Bounds from concavity in the Kondo–Heisenberg model on the zigzag ladder at n = 3/8

Spin-½ electrons move on an infinite one-dimensional lattice. Each site i also has a localized spin ½, labelled i′. The bonds are of two types:
  α (first neighbours): j–(j+1), with t = 1, J′ = 0.5
  β (second neighbours): j–(j+2), with t = 0.3, J′ = 0.04
Each site has four bonds.

  H = Σ_bonds [−t T_ij + J′ S_i′·S_j′] + Σ_sites J_K S_i·S_i′,

with T_ij = Σ_σ (c†_iσ c_jσ + h.c.), n_i = n_i↑ + n_i↓ and S_i the spin at i. Here J_K = 4. There are n = 3/8 electrons per site, and e is the ground-state energy per site. Let x = 0.3 be the hopping on the β bonds. What do energy bounds at other values of x prove about w = ⟨∂H/∂x⟩ per site, in any ground state at x = 0.3?

Bounds on e and w are rounded outwards (lower ones down, upper ones up). Gaps come from the printed numbers.

Here w = −⟨T_ij on β bonds⟩, averaged over equivalent terms. The ground state at x = 0.3 is a trial state at any other x, so e(x) ≤ e(0.3) + (x − 0.3)w. A lower bound at a larger x therefore limits w from below, and one at a smaller x from above.

Lower bounds come from Anderson's argument. In a symmetry-averaged state equivalent terms have equal means, so one cell of H − μ Σ n_i has the same mean as any cluster operator h with the same total coefficient for each type of term. That mean is at least the lowest level of h over all particle numbers. The coefficients are optimized on the sites 0 1 2, and then on 0 1 2 3 4, there with T_ij and S_i·S_j allowed on further pairs, in 1 s a point. Upper bounds are from matrix-product states of bond dimension up to 56. The gap between the two is given relative to the energy that the upper bound gains over uncorrelated sites, filled at random so as to minimize just the on-site terms.

At x = 0.3, with sites numbered from 1 as listed, the coefficients on three sites, at μ = −3.09, round to
  h = −(T_12 + T_23)/2 − 0.3 T_13 + 2.25(S_1·S_1′ + S_3·S_3′)/2 + 1.75 S_2·S_2′ + 0.5(S_1′·S_2′ + S_2′·S_3′)/2 + 0.04 S_1′·S_3′ + 1.78(n_1 + n_3)/2 + 1.31 n_2.
With 0, 1, 2, … electrons the lowest levels are about −0.24, −0.587, −0.587, −0.28, 1.39, 3.28, 5.94. The proved minimum gives e ≥ −0.5871 − 3.09 × 0.375 ≥ −1.746.

At x = 0.6, the coefficients on three sites, at μ = −3.65, round to
  h = −(T_12 + T_23)/2 − 0.6 T_13 + 2.29(S_1·S_1′ + S_3·S_3′)/2 + 1.71 S_2·S_2′ + 0.5(S_1′·S_2′ + S_2′·S_3′)/2 + 0.04 S_1′·S_3′ + 2.39(n_1 + n_3)/2 + 1.26 n_2.
The levels are about −0.24, −0.571, −0.568, 0.14, 2.02, 4.39, 7.06. The proved minimum gives e ≥ −0.5706 − 3.65 × 0.375 ≥ −1.940. A separate certificate, not shown, has less rounded coefficients, and its own minimum over all particle numbers gives −1.938.

The table's other lower bounds, including all those on 5 sites, come from separate certificates that are not shown. Unless stated otherwise, what follows uses the better lower bound in each row.
x | lower bound, 3 sites | lower bound, 5 sites | upper bound | uncorrelated sites | gap
0 | −1.648 | −1.579 | – | – | –
0.075 | −1.653 | −1.586 | – | – | –
0.15 | −1.672 | −1.597 | −1.568 | −1.125 | 6.5%
0.225 | −1.703 | −1.611 | – | – | –
0.3 | −1.746 | −1.634 | −1.592 | −1.125 | 9.0%
0.45 | −1.839 | −1.712 | – | – | –
0.6 | −1.938 | −1.799 | −1.701 | −1.125 | 17%
0.9 | −2.145 | −1.985 | – | – | –
1.2 | −2.358 | −2.181 | – | – | –

The chords from x = 0.3 are:
  to 0: w ≤ (−1.592 + 1.579)/0.3 ≤ −0.043
  to 0.075: w ≤ (−1.592 + 1.586)/0.225 ≤ −0.026
  to 0.15: w ≤ (−1.592 + 1.597)/0.15 ≤ 0.034
  to 0.225: w ≤ (−1.592 + 1.611)/0.075 ≤ 0.254
  to 0.45: w ≥ (−1.712 + 1.592)/0.15 ≥ −0.800
  to 0.6: w ≥ (−1.799 + 1.592)/0.3 ≥ −0.690
  to 0.9: w ≥ (−1.985 + 1.592)/0.6 ≥ −0.655
  to 1.2: w ≥ (−2.181 + 1.592)/0.9 ≥ −0.655
So −0.655 ≤ w ≤ −0.043, from x = 1.2 and 0. The trial state has −0.196 (uncertified). With three sites the range is −0.852 to 0.187. The short chord to 0.45 is not the best, and over so small a step the gap 0.042 amounts to 0.28 in w.

At x = 0.15 the best chords go to 0.3 and 0: w ≥ (−1.634 + 1.568)/0.15 ≥ −0.440 and w ≤ (−1.568 + 1.579)/0.15 ≤ 0.074, against −0.125 in the trial state.
At x = 0.6 the best chords go to 1.2 and 0.225: w ≥ (−2.181 + 1.701)/0.6 ≥ −0.800 and w ≤ (−1.701 + 1.611)/0.375 ≤ −0.240, against −0.429 in the trial state.
These two ranges overlap, so they do not prove that w changes at all. Concavity also fills in the table: e(0.375) is at least the average of −1.634 and −1.712, so at least −1.673, and at most −1.592 + 0.075 × (−0.043) ≤ −1.595.